Diffusion coefficient of a lattice gas whose particles have two internal states

Each site of an infinite chain is empty (0) or holds one particle, in state X or Y. Strings of adjacent sites change at these rates:
X0 ⇌ 0X: 4 both ways
XY ⇌ YX: 2 both ways
X0 ⇌ 0Y: 1/4 forward, 1/2 back
0X ⇌ Y0: 1/4 forward, 1/2 back
In equilibrium the sites are independent, and 0, X, Y have probabilities 1/4, 1/2, 1/4. Particles are conserved, so there is no gap: if nothing else is conserved, hydrodynamics predicts that a wave of small wave number k relaxes at the rate Dk². Bound the Green–Kubo coefficient D.

Bounds are rounded outwards (lower ones down, upper ones up). Percentages come from the printed bounds, and the one after “at least” is rounded down.

The density is 3/4, and the particle number's variance per site is χ = 3/16. By the Varadhan–Spohn formula, Dχ is the infimum of ΣPc(d + δG)². The sum is over the forward moves, of probability P, rate c and particle displacement d, and δG is the change in any weighted count G of local patterns. G = 0 gives Dχ ≤ (1/8)(4) + (1/8)(1/4) + (1/8)(1/4) = 9/16, so D ≤ 3.

Upper bounds. Let N count a pattern, with * for any site. Scaling one count optimally removes b²/A, where b = ΣPc·d·δG and A = ΣPc·δG². For G = N(XY) − N(YX), the flux Pc splits by (d, δG), apart from (0, 0), as (−1, −1): 1/256, (−1, 0): 1/64, (−1, 1): 3/256, (0, −2): 1/64, (0, −1): 3/32, (1, −1): 3/256, (1, 0): 19/64, (1, 1): 49/256, (1, 2): 1/32. The distinct gains from a pattern of up to 3 sites that contains no 0, alone or less its mirror image:
G | b | A | D ≤
N(XY) | 15/128 | 17/64 | 2.725
N(XXY) | 15/256 | 77/512 | 2.879
N(XYY) | 15/512 | 211/2048 | 2.956
N(XY) − N(YX) | 15/64 | 1/2 | 2.415
N(XXY) − N(YXX) | 15/128 | 59/256 | 2.683
N(XYY) − N(YYX) | 15/256 | 113/1024 | 2.835
Together, N(XY) − N(YX), N(X*Y) − N(Y*X) and N(XXY) − N(YXX) have A = [[256,−152,28], [−152,316,103], [28,103,118]]/512 and b = (15/64, 0, 15/128). The weights −A⁻¹b = (−0.581, −0.222, −0.177) remove b·A⁻¹b, and give D ≤ 2.164.

Lower bounds. Take other reversible rates a, of either sign, on the same moves, such that forward minus backward rates in a window equal h(window less its last site) − h(window less its first). Then ΣPa·δG = 0 for every G, and Cauchy–Schwarz gives Dχ ≥ (ΣPad)²/Σ(Pa²/c).
With each rule padded to 2 sites, take a = 5 for X0→0X, 4 for XY→YX, 1 for X0→0Y, −1 for 0X→Y0. Then h = 6[X] + 2[Y], where brackets test a pattern. So Dχ ≥ (7/8)²/(89/32), and D ≥ 392/267.
With each rule padded to 4 sites, take a = 24 for 0X00→00X0, 19 for 0X0X→00XX, 18 for 0X0Y→00XY, 19 for XX00→X0X0, 14 for XX0X→X0XX, 13 for XX0Y→X0XY, 18 for YX00→Y0X0, 13 for YX0X→Y0XX, 12 for YX0Y→Y0XY, 9 for 0XY0→0YX0, 10 for 0XYX→0YXX, 9 for 0XYY→0YXY, 10 for XXY0→XYX0, 11 for XXYX→XYXX, 10 for XXYY→XYXY, 9 for YXY0→YYX0, 10 for YXYX→YYXX, 9 for YXYY→YYXY, 3 for 0X00→00Y0, 5 for 0X0X→00YX, 5 for 0X0Y→00YY, 1 for XX00→X0Y0, 3 for XX0X→X0YX, 3 for XX0Y→X0YY, 1 for YX00→Y0Y0, 3 for YX0X→Y0YX, 3 for YX0Y→Y0YY, −3 for 00X0→0Y00, −1 for 00XX→0Y0X, −1 for 00XY→0Y0Y, −5 for X0X0→XY00, −3 for X0XX→XY0X, −3 for X0XY→XY0Y, −5 for Y0X0→YY00, −3 for Y0XX→YY0X, −3 for Y0XY→YY0Y. Then h = 27[*X*] − 7[*XX] − 8[*XY] + 6[*Y*] + 4[*YX] + 4[*YY] + 3[X*X] + 4[X*Y] − 7[XX*] + 4[XXX] + 4[XXY] + 4[XY*] − 8[XYX] − 8[XYY] + 4[Y*X] + 4[Y*Y] − 8[YX*] + 4[YXX] + 4[YXY] + 4[YY*] − 8[YYX] − 8[YYY]. So Dχ ≥ (11/4)²/(201/8), and D ≥ 968/603.

Optimizing over all patterns, or all such rates, within a window:
sites | independent choices of a | D ≥ | D ≤ | seconds
2 | 2 | 1.469 | 2.415 | <0.01
3 | 2 | 1.469 | 2.163 | 0.01
4 | 8 | 1.608 | 2.034 | 0.1
5 | 16 | 1.626 | 1.965 | 1
6 | 54 | 1.697 | – | 0.7

So 1.697 ≤ D ≤ 1.965, a width of 14% of the upper bound. The uncorrelated estimate G = 0 is too high by at least 52%. With the same rates at other densities (a on 5 sites, G on 4):
density | bound from G = 0 | D ≥ | D ≤
1/4 | 3.000 | 2.675 | 2.744
1/2 | 3.000 | 2.237 | 2.428
9/10 | 3.000 | 1.133 | 1.747
27/28 | 3.000 | 0.8806 | 1.610